Ground-state conditions on ⟨X⟩ for the mixed-field Ising antiferromagnet on the dice lattice, g = 1, h = 5

Spins 1/2 with Pauli matrices X, Y, Z sit on the infinite dice lattice (the dual of the tiling 3.6.3.6). Its 2D cell has three sites (A, B1, B2), and B1(1,0) is B1 shifted by (1,0) cells. Each cell's six bonds are equivalent, with J = 1: A–B1, A–B1(1,0), A–B1(0,1), A–B2, A–B2(−1,0), A–B2(0,−1).
H = Σ J ZᵢZⱼ − h Σ Xᵢ − g Σ Zᵢ counts each bond once, with g = 1 and h = 5. Bound x(A), the mean of ⟨X⟩ over the A sites, from both sides, for every periodic state that has the least energy per site, e.

Bounds and ranges are rounded outwards (lower ends down, upper ends up). Widths and percentages come from the printed numbers.

Let z be the mean of ⟨ZZ⟩ over the bonds, x(A), x(B) those of ⟨X⟩ over each letter's sites and m(A), m(B) those of ⟨Z⟩ over each letter's sites. Then e = 2z − (5/3)x(A) − (10/3)x(B) − (1/3)m(A) − (2/3)m(B). A ground state is stationary, ⟨[H, O]⟩ = 0 for any local O. It is also stable, ⟨P†[H, P]⟩ ≥ 0, as no local operator P can lower its energy (Bratteli–Kishimoto–Robinson). Both conditions are linear in the state, so they survive averaging over symmetries.

Call A site 0 and its neighbours B1, B2, B1(1,0), B1(0,1), B2(−1,0), B2(0,−1) sites 1 to 6. Then
  [H, Z₀]/2i = 5Y₀
  [H, Y₀]/2i = X₀ − 5Z₀ − X₀Z₁ − X₀Z₂ − X₀Z₃ − X₀Z₄ − X₀Z₅ − X₀Z₆
For P = aZ₀ + ibY₀, stability reads a²(5x(A)) + 2ab(5) + b²(m(A) + 5x(A) − 6z) ≥ 0 for all real a and b. In particular a = ±b gives 10x(A) + m(A) − 6z + 10 ≥ 0 and 10x(A) + m(A) − 6z − 10 ≥ 0.
Stationarity of Y₀Z₁, with equivalent strings merged, is
  −x(A) + ⟨X₀Z₁⟩ + 5⟨Y₀Y₁⟩ − 5z − ⟨X₀Z₁Z₂⟩ − 2⟨X₀Z₁Z₃⟩ − 2⟨X₀Z₁Z₅⟩ = 0.

Any state bounds e from above. These repeat a unit along the given cell vectors, perhaps with commuting or disjoint gates on top, so that interval arithmetic can evaluate them on the infinite lattice.
optimized unit | repeated by | e ≤
three unentangled spins | (1,0) (0,1) | −5.0691
three spins with 6 commuting gates exp(−iθSᶻSᶻ), one a bond, in local axes | (1,0) (0,1) | −5.1610
one 15-site cluster | (2,−3) (1,1) | −5.1357
one 12-site cluster joined by three 4-site gates | (2,0) (0,2) | −5.1638

The matrix ⟨P†Q⟩ over any list of operators is positive semidefinite in every state. A ground state averaged over symmetries keeps its energy, so entries can be equated under translations and 12 point operations, and many vanish or coincide by spin symmetries and time reversal. Optimizing over the remaining entries, or moments, is a semidefinite program, whose dual certificate is verified in interval arithmetic. Lists are centred on A and B1, with 1 included, and reach is the sum of an operator's sites' distances from the centre, in bonds. This positivity uses X, Y, Z to reach 4 (129+147); H's own bond strings to reach 5 (42+39); other Pauli strings on bonds to reach 1 (48+24). Stability uses X, Y, Z to reach 2 (39+48); bond strings to reach 1 (54+27). The equations come from those short products O of two listed operators whose commutator needs no new moment. Each row minimizes and maximizes x(A), and also e where no trial energy is assumed.
row | constraints | moments | equations | x(A) | width, of the possible 2 | e | seconds for x(A)
1 | positivity, and e at most the unentangled state's | 765 | 0 | 0.837 to 1.000 | 8.2% | ≥ −5.1668 | 5
2 | positivity, and e at most the best trial state's | 765 | 0 | 0.953 to 0.978 | 1.3% | ≥ −5.1668 | 5
3 | positivity and stationarity, with no trial state | 765 | 47 | −0.981 to 0.984 | 98% | −5.1668 to 5.3990 | 5
4 | row 3, and stability for P on one site | 765 | 47 | 0.907 to 0.971 | 3.2% | −5.1668 to −5.0703 | 5
5 | row 3, and stability for sums of one-site operators | 765 | 47 | 0.960 to 0.969 | 0.45% | −5.1668 to −5.1579 | 6
6 | row 5, with bond strings in those sums | 1340 | 147 | 0.966 to 0.969 | 0.15% | −5.1667 to −5.1653 | 10
7 | row 6 without stationarity | 1340 | 0 | 0.962 to 0.970 | 0.40% | −5.1668 to −5.1648 | 9
8 | row 6, and e at most the best trial state's | 1340 | 147 | 0.966 to 0.969 | 0.15% | ≥ −5.1667 | 9
9 | row 8 with longer lists | 3574 | 477 | 0.966 to 0.968 | 0.10% | ≥ −5.1665 | 96

Row 9 takes H's own bond strings to reach 7 (72+72); other Pauli strings on bonds to reach 3 (144+144) for positivity and X, Y, Z to reach 4 (129+147) for stability. The trial energy alone (row 2) leaves a window of 0.025, stability and stationarity alone (row 6) leave 0.003, and together (row 8) they leave 0.003. With no wavefunction at all, the conditions prove e ≤ −5.1653, which beats every trial state here.

The rows' certificates aren't printed. Row 9 gives the best lower bound on e, and row 6 the best upper one. So −5.1665 ≤ e ≤ −5.1653. Diagonalizing 12 sites with periods (2,−2) (1,1) gives an uncertified −5.1722, which the lower bound rules out for the infinite lattice.
The result is 0.966 ≤ x(A) ≤ 0.968, from row 9. The unentangled state has 0.995, which is ruled out, and the best trial state has 0.970, which is ruled out. Row 8 also bounds other symmetry-averaged means:
mean | proved range
z | −0.114 to −0.110
x(B) | 0.961 to 0.963
m(A) | −0.044 to −0.038
ZZ on A–A(1,0) (2 steps apart) | 0.030 to 0.040
ZZ on A–B1(1,1) (3 steps apart) | −0.025 to −0.014
ZZ on A–B1(−1,0) (3 steps apart) | −0.021 to −0.009

At other fields, row 6 needs no trial state to give:
h | x(A) | e | width of e's range, relative to its lower end
2 | 0.418 to 0.773 | −2.8010 to −2.2624 | 19%
3 | 0.707 to 0.733 | −3.3938 to −3.3628 | 0.91%
4 | 0.918 to 0.930 | −4.2218 to −4.2171 | 0.11%
6 | 0.977 to 0.979 | −6.1385 to −6.1379 | 0.0098%
7 | 0.983 to 0.984 | −7.1197 to −7.1194 | 0.0042%
9 | 0.989 to 0.990 | −9.0951 to −9.0949 | 0.0022%